Frustrating spins 3/2 on a 7-site fragment of the face-centred cubic lattice

All 7 sites have spin s = 3/2. H = Σ J Sᵢ·Sⱼ over 11 bonds:
J = 1 on 1–2, 2–6, 3–4, 3–6, 5–6, 5–7
J = x on 2–3, 2–5, 3–5, 4–6, 6–7
As x rises from 0, bound the first point x* at which the ground state's total spin changes.

Bounds are rounded outwards (lower ones down, upper ones up), and the intercepts and slopes of the states' lines are rounded up. Percentages come from the printed bounds.

Write H = A + xB. For x ≤ 0, Lieb–Mattis applies to the sublattices {1,4,6,7} and {2,3,5}, of spins 4×3/2 = 6 and 3×3/2 = 9/2, so S = 3/2. Let E be the lowest energy with S = 3/2, and F that of the other 10 sectors. Certified diagonalization (0.1 s) gives, at x = 0:
S | multiplets | energy ≥ | slope ⟨B⟩ ≤
1/2 | 210 | −16.307 | 6.994
3/2 | 364 | −17.210 | 9.269
5/2 | 426 | −15.960 | 9.543
7/2 | 400 | −14.284 | 9.627
9/2 | 315 | −12.180 | 9.552
The 6 sectors left out have energy ≥ −9.638.

Split B into solvable pieces, with S(…) summing spins:
  0.5 S(2,3,5)² ≥ 0.5×(1/2)×(3/2) = 0.375
  S₆·S(4,7) ≥ −(3/2)×(3 + 1) = −6
Subtract the squares' s(s+1) terms, 1.5×3.75 = 5.625. So B ≥ 0.375 − 6 − 5.625 = −11.25. By Weyl, F ≥ −16.307 − 11.25x while E's state at x = 0 gives E ≤ −17.209 + 9.269x, so x* ≥ 0.902/20.519 ≥ 0.0439.

E and F are concave, so they lie above their chords and below their states' lines ⟨A⟩ + x⟨B⟩. The spin holds while one of E's lines is under F's chords, and has changed once one of F's lines is under E's chords. A coarse scan first finds the spin changed at x = 0.5, so start there.
x = 0.5: E ≥ −14.281 with line −14.184 − 0.19x, and F ≥ −14.691 (S = 1/2) with line −13.291 − 2.798x.
  −17.209 + 9.269x minus F's chord is −0.902 at 0 and 2.1165 at 0.5, so x* ≥ 0.5×0.902/3.0185 ≥ 0.14.
  −13.291 − 2.798x minus E's chord is 3.919 at 0 and −0.409 at 0.5, so x* ≤ 0.5×3.919/4.328 ≤ 0.46.
x = 0.3: E ≥ −14.853 with line −16.538 + 5.623x, and F ≥ −14.723 (S = 1/2) with line −15.575 + 2.845x.
  [0, 0.3] is safe: at worst, at 0.3, −14.851 < −14.723.
  −16.538 + 5.623x minus F's chord is −0.1281 at 0.3 and 0.9645 at 0.5, so x* ≥ 0.3 + 0.2×0.1281/1.0926 ≥ 0.32.
  −13.291 − 2.798x minus E's chord is 0.7226 at 0.3 and −0.409 at 0.5, so x* ≤ 0.3 + 0.2×0.7226/1.1316 ≤ 0.43.
x = 0.4: E ≥ −14.417 with line −15.592 + 2.941x, and F ≥ −14.562 (S = 1/2) with line −14.658 + 0.242x.
  −16.538 + 5.623x minus F's chord is −0.1281 at 0.3 and 0.2732 at 0.4, so x* ≥ 0.3 + 0.1×0.1281/0.4013 ≥ 0.331.
  −14.658 + 0.242x minus E's chord is 0.2676 at 0.3 and −0.1442 at 0.4, so x* ≤ 0.3 + 0.1×0.2676/0.4118 ≤ 0.365.
x = 0.35: E ≥ −14.601 with line −16.136 + 4.389x, and F ≥ −14.61 (S = 1/2) with line −15.183 + 1.639x.
  −16.136 + 4.389x minus F's chord is −0.0963 at 0.3 and 0.01015 at 0.35, so x* ≥ 0.3 + 0.05×0.0963/0.10645 ≥ 0.3452.
  −15.183 + 1.639x minus E's chord is 0.1617 at 0.3 and −0.00835 at 0.35, so x* ≤ 0.3 + 0.05×0.1617/0.17005 ≤ 0.3476.
x = 0.346: E ≥ −14.6186 with line −16.174 + 4.4959x, and F ≥ −14.6164 (S = 1/2) with line −15.2191 + 1.7423x.
  [0.3, 0.346] is safe: at worst, at 0.346, −14.618 < −14.617.
  −16.174 + 4.4959x minus F's chord is −0.0020186 at 0.346 and 0.009565 at 0.35, so x* ≥ 0.346 + 0.004×0.0020186/0.0115836 ≥ 0.3466.
  −15.2191 + 1.7423x minus E's chord is 0.0023358 at 0.346 and −0.008295 at 0.35, so x* ≤ 0.346 + 0.004×0.0023358/0.0106308 ≤ 0.3469.

So 0.3466 ≤ x* ≤ 0.3469. The width is 0.087% of the lower end, and Weyl's bound reached 13% of that end. To first order in x, S = 1/2 would cross at (−16.307 + 17.21)/(9.269 − 6.994) ≈ 0.397. Classical spins start to cant near 0.232. Further diagonalization finds a ground state with S = 1/2 at x = 0.348, 0.5, 1, 1.5, 2, 3, 5 and 10.